Bottom of the lowest band, from local energies, in a simple cubic lattice with space group Pm3̄n

A particle in the infinite continuum has H = −∇² + V, where

V = 1.5 C₁ + 0.8 C₂
C₁ = cos(x + y) + cos(x − y) + cyclic
C₂ = cos 3x cos 2y − cos 3x cos 2z + cyclic

Lengths are in units of a/2π and energies of (2πħ/a)²/2m, for a cube of side a. Reciprocal vectors G = (h, j, l) have integer entries, and |G|² = h² + j² + l². Bound the least energy E₀, which is measured from V's mean. “+ cyclic” adds the two images, under x → y → z → x, of all the terms before it in its sum.

Bounds are rounded outwards (lower ones down, upper ones up). Percentages come from the printed numbers.

Term by term V ≥ −(1.5×6 + 0.8×6) = −13.8, and subdividing the cell proves V ≥ v = −6.21. To improve on E₀ ≥ −6.21, write H = (∇ + ∇S)†·(∇ + ∇S) + ε, with S real and periodic. Here ε = V + ∇²S − |∇S|² is the local energy of exp(−S). The first term is nonnegative and annihilates exp(−S), so min ε ≤ E₀ ≤ max ε (Barta).

Build S from C₁ and C₂. Each symmetrized wave C below has −∇²C = tC, so its coefficient in ∇Cᵢ·∇Cⱼ is that in CᵢCⱼ times (tᵢ + tⱼ − t)/2.

wave | t | size at most
C₁ | 2 | 6
C₂ | 13 | 6
C₃ = cos 2x + cos 2y + cos 2z | 4 | 3
C₄ = cos 2x cos y − cos 2x cos z + cyclic | 5 | 6
C₅ = cos 2x cos y cos z + cyclic | 6 | 3
C₆ = cos(2x + 2y) + cos(2x − 2y) + cyclic | 8 | 6
C₇ = cos 3x cos 2y cos z + cos 3x cos y cos 2z + cyclic | 14 | 6
C₈ = cos 4x + cos 4y + cos 4z | 16 | 3
C₉ = cos 4x cos y − cos 4x cos z + cyclic | 17 | 6
C₁₀ = cos(3x + 3y) + cos(3x − 3y) + cyclic | 18 | 6
C₁₁ = cos 4x cos 2y cos z − cos 4x cos y cos 2z + cyclic | 21 | 6
C₁₂ = cos 4x cos 3y − cos 4x cos 3z + cyclic | 25 | 6
C₁₃ = cos 5x cos y + cos 5x cos z + cyclic | 26 | 6
C₁₄ = cos 4x cos 3y cos 3z + cyclic | 34 | 3
C₁₅ = cos 6x + cos 6y + cos 6z | 36 | 3
C₁₆ = cos 5x cos 3y cos 2z + cos 5x cos 2y cos 3z + cyclic | 38 | 6
C₁₇ = cos 6x cos 2y cos 2z + cyclic | 44 | 3
C₁₈ = cos(5x + 5y) + cos(5x − 5y) + cyclic | 50 | 6
C₁₉ = cos 6x cos 4y + cos 6x cos 4z + cyclic | 52 | 6

C₁² = 3 + 2 C₁ + 2 C₃ + 4 C₅ + (1/2) C₆, so |∇C₁|² = 6 + 2 C₁ − 4 C₅ − C₆
C₁C₂ = (1/2) C₄ − (1/2) C₂ + (1/2) C₉ + C₁₁ + (1/2) C₁₂, so ∇C₁·∇C₂ = (5/2) C₄ − (1/2) C₂ − (1/2) C₉ − 3 C₁₁ − (5/2) C₁₂
C₂² = 3/2 − (1/4) C₁ − (1/2) C₆ + C₇ + (1/2) C₈ − (1/2) C₁₀ − (1/2) C₁₃ − C₁₄ + (1/2) C₁₅ + C₁₆ − C₁₇ − (1/4) C₁₈ + (1/4) C₁₉, so |∇C₂|² = 39/2 − 3 C₁ − (9/2) C₆ + 6 C₇ + (5/2) C₈ − 2 C₁₀ + 4 C₁₄ − (5/2) C₁₅ − 6 C₁₆ + 9 C₁₇ + 3 C₁₈ − (13/4) C₁₉

For S = s₁C₁ + s₂C₂, ε has mean −6 s₁² − 19.5 s₂², and its terms include C₁ times 1.5 − 2 s₁ − 2 s₁² + 3 s₂² and C₂ times 0.8 − 13 s₂ + s₁s₂.

The coefficients 0.75 and 4/65 would make ∇²S cancel V. Tuned for a term-by-term estimate, S = 0.22 C₁ + 0.062 C₂ gives
ε = −0.365358 + 0.974732 C₁ + 0.00764 C₂ − 0.0682 C₄ + 0.1936 C₅ + 0.065698 C₆ − 0.023064 C₇ − 0.00961 C₈ + 0.01364 C₉ + 0.007688 C₁₀ + 0.08184 C₁₁ + 0.0682 C₁₂ − 0.015376 C₁₄ + 0.00961 C₁₅ + 0.023064 C₁₆ − 0.034596 C₁₇ − 0.011532 C₁₈ + 0.012493 C₁₉.
The waves add up to at most 8.936 in size, so E₀ ≥ −9.31, which is no better than v.

Tuned for the true minimum, S = 0.4 C₁ + 0.05 C₂ gives
ε = −1.00875 + 0.3875 C₁ + 0.17 C₂ − 0.1 C₄ + 0.64 C₅ + 0.17125 C₆ − 0.015 C₇ − 0.00625 C₈ + 0.02 C₉ + 0.005 C₁₀ + 0.12 C₁₁ + 0.1 C₁₂ − 0.01 C₁₄ + 0.00625 C₁₅ + 0.015 C₁₆ − 0.0225 C₁₇ − 0.0075 C₁₈ + 0.008125 C₁₉.
Subdivision proves −2.25 ≤ ε ≤ 4.3 everywhere.

Since min ε is concave in S, it can be maximized numerically, and then proved by subdivision. The listed waves join S in order of their terms' sizes in the last ε above. The shortfall is measured from the upper end of −1.4217 ≤ E₀ ≤ −1.4216, which Ritz's method and a Schur complement give in 601 fully symmetric functions (the ground state is positive, so it has that symmetry).

waves in S | rounded coefficients of C₁, C₂ | E₀ ≥ | relative shortfall | time
C₁ and C₂ | 0.40, 0.049 | −2.24 | 58% | 0.9 s
+ C₅, C₆ | 0.43, 0.052 | −2.07 | 46% | 5.4 s
+ C₄, C₁₁, C₁₂ | 0.43, 0.057 | −1.65 | 16% | 0.7 s
+ C₇, C₉, C₁₆, C₁₇, C₁₉ | 0.43, 0.058 | −1.61 | 13% | 1.1 s
+ C₃, C₈, C₁₀, C₁₃, C₁₄, C₁₅, C₁₈ | 0.44, 0.055 | −1.504 | 5.8% | 1.2 s

Second-order perturbation theory gives −1.5²×3/2 − 0.8²×(3/2)/13 ≈ −3.449, which is provably too low, by about 143% of |E₀|.

Scale V by λ, and compare the first row's bound and relative shortfall with those of the Schur complement on the 9 functions of least t, which lowers λV among the rest to a floor proved afresh for each λ. Barta's bounds use the unrounded coefficients.

λ | E₀ at most | floor of λV | rounded coefficients in S | Barta | Schur
0.25 | −0.1561845 | −1.56 | 0.14, 0.014 | −0.263 (68%) | −0.1561926 (0.0052%)
1 | −1.4216 | −6.21 | 0.40, 0.049 | −2.24 (58%) | −1.4263 (0.33%)
4 | −11.0 | −24.9 | 0.94, 0.14 | −14.4 (31%) | −16.9 (54%)
16 | −68.6 | −99.3 | −0.61, 0.57 | −74.0 (7.9%) | −108.2 (58%)

Barta's bound is the higher only at λ = 4 and 16.